The transverse-field Ising model on a triangulated polyhedron with 11 vertices, at Γ = 1.5

With Pauli matrices on 11 sites, H = C − Γ Σ Xᵢ and C = Σ J ZᵢZⱼ over 27 bonds:
J = −1 on the path 1–2–…–11, 1–6, 1–7, 2–4, 2–6, 2–7, 2–10, 3–9, 3–10, 4–6, 4–9, 5–8, 5–9, 6–8, 7–10, 7–11, 8–11, 9–11
Bound the lowest energy E₀.

Bounds are rounded outwards (lower ones down, upper ones up), and the values g(b) are rounded down before they are summed. Errors come from the printed bounds.

C is least, −27, in 2 configurations, such as all up. So −27 − 11×1.5 = −43.5 ≤ E₀ ≤ −27. Give each site half of its bonds' energy, of size at most ½Σ|J|. Xᵢ anticommutes with that, so E₀ ≥ −√(1.5² + 1.5²) − 3×√(1.5² + 2²) − 3×√(1.5² + 2.5²) − 4×√(1.5² + 3²) ≥ −31.785.

No off-diagonal element is positive, so E₀ ≥ min Hψ/ψ over configurations, for any ψ > 0 (Barta). Take ψ = r^(C/2) with r = 0.73. If flipping site i raises C by 2bᵢ, then Hψ/ψ = Σ g(bᵢ) with g(b) = −b/2 − 1.5×0.73ᵇ, which is at least −3.228 at b = 6, −2.811 at 5, −2.426 at 4, −2.084 at 3, −1.8 at 2, −1.595 at 1, −1.5 at 0, −1.555 at −1, −1.815 at −2, −2.356 at −3, −3.283 at −4, −4.736 at −5, −6.912 at −6. The worst configuration at each value of C:
C | configurations | down spins of the worst | Hψ/ψ
−27 | 2 | {} | 4g(6) + 3g(5) + 3g(4) + g(3) ≥ −30.707
−21 | 2 | {1} | g(6) + 3g(5) + 6g(4) + g(−3) ≥ −28.573
−19 | 6 | {3} | 2g(6) + g(5) + 4g(4) + 3g(3) + g(−4) ≥ −28.506
−17 | 6 | {4} | g(6) + 2g(5) + 4g(4) + g(3) + 2g(2) + g(−5) ≥ −28.974
−15 | 8 | {9} | 3g(6) + 4g(3) + 3g(2) + g(−6) ≥ −30.332
−13 | 24 | {1,3} | g(5) + 5g(4) + 2g(3) + g(2) + g(−3) + g(−4) ≥ −26.548
−11 | 24 | {1,4} | 2g(5) + 3g(4) + 4g(2) + g(−3) + g(−5) ≥ −27.192
−9 | 76 | {1,9} | 3g(4) + 3g(3) + 3g(2) + g(−3) + g(−6) ≥ −28.198
−7 | 126 | {2,5} | 3g(4) + 2g(3) + 2g(2) + 2g(1) + g(−4) + g(−6) ≥ −28.431
−5 | 162 | {4,7} | g(4) + 2g(3) + 5g(2) + g(1) + g(−5) + g(−6) ≥ −28.837
−3 | 222 | {2,9} | 2g(4) + g(3) + 2g(2) + 3g(1) + g(0) + 2g(−6) ≥ −30.645
−1 | 222 | {1,4,8} | g(5) + 5g(2) + 2g(0) + g(−3) + 2g(−5) ≥ −26.639
1 | 324 | {3,5,7} | 4g(2) + 4g(1) + 2g(−4) + g(−6) ≥ −27.058
3 | 388 | {4,8,10} | g(3) + 3g(2) + 4g(0) + 3g(−5) ≥ −27.692
5 | 258 | {2,6,9} | 2g(2) + 2g(1) + 2g(0) + 2g(−1) + 2g(−4) + g(−6) ≥ −26.378
7 | 144 | {2,4,8,10} | g(1) + 5g(0) + 2g(−2) + 2g(−3) + g(−5) ≥ −22.173
9 | 54 | {1,4,8,10} | 7g(0) + g(−3) + 3g(−5) ≥ −27.064
So Barta's bound is E₀ ≥ −30.707.

The eigenvector certifies −29.64103 ≤ E₀ ≤ −29.64102. It has mean X ≈ 0.32, and weight ≈ 0.74 on the 2 minima of C. Optimized Barta and Rayleigh bounds, with sizes counted after symmetry, and errors from that upper end relative to the 2.64102 that it gains below −27:
  log ψ ∝ C (1 parameter): −30.695 (40%) and −29.320 (12%)
  a weight per bond (7 parameters): −30.224 (22%) and −29.328 (12%)
  + ZᵢZⱼ at distance 2 (15 parameters): −29.884 (9.2%) and −29.536 (4.0%)
  + all ZᵢZⱼ (16 parameters): −29.873 (8.8%) and −29.539 (3.9%)
  + any function of each bᵢ (30 parameters, 0.1 s): −29.6505 (0.36%) and −29.6384 (0.099%)
Minimizing ⟨H⟩ subject only to ⟨O†O⟩ ≥ 0 needs no enumeration. It gives −29.943 (11%; 53 moments) with O spanned by 1 and single Paulis, −29.943 (11%; 145 moments) with bond ZZ too and −29.655 (0.53%; 1095 moments, 1 s) with all bond strings.

The two simple lower bounds at other fields, each retuned:
Γ | anticommutation ≥ | r | Barta ≥ | E₀ ≤
0.25 | −27.15 | 0.53 | −27.15 | −27.07
1 | −29.24 | 0.676 | −28.75 | −28.17
3 | −42.86 | 0.8304 | −40.49 | −37.81
10 | −113.40 | 0.9482 | −111.88 | −110.76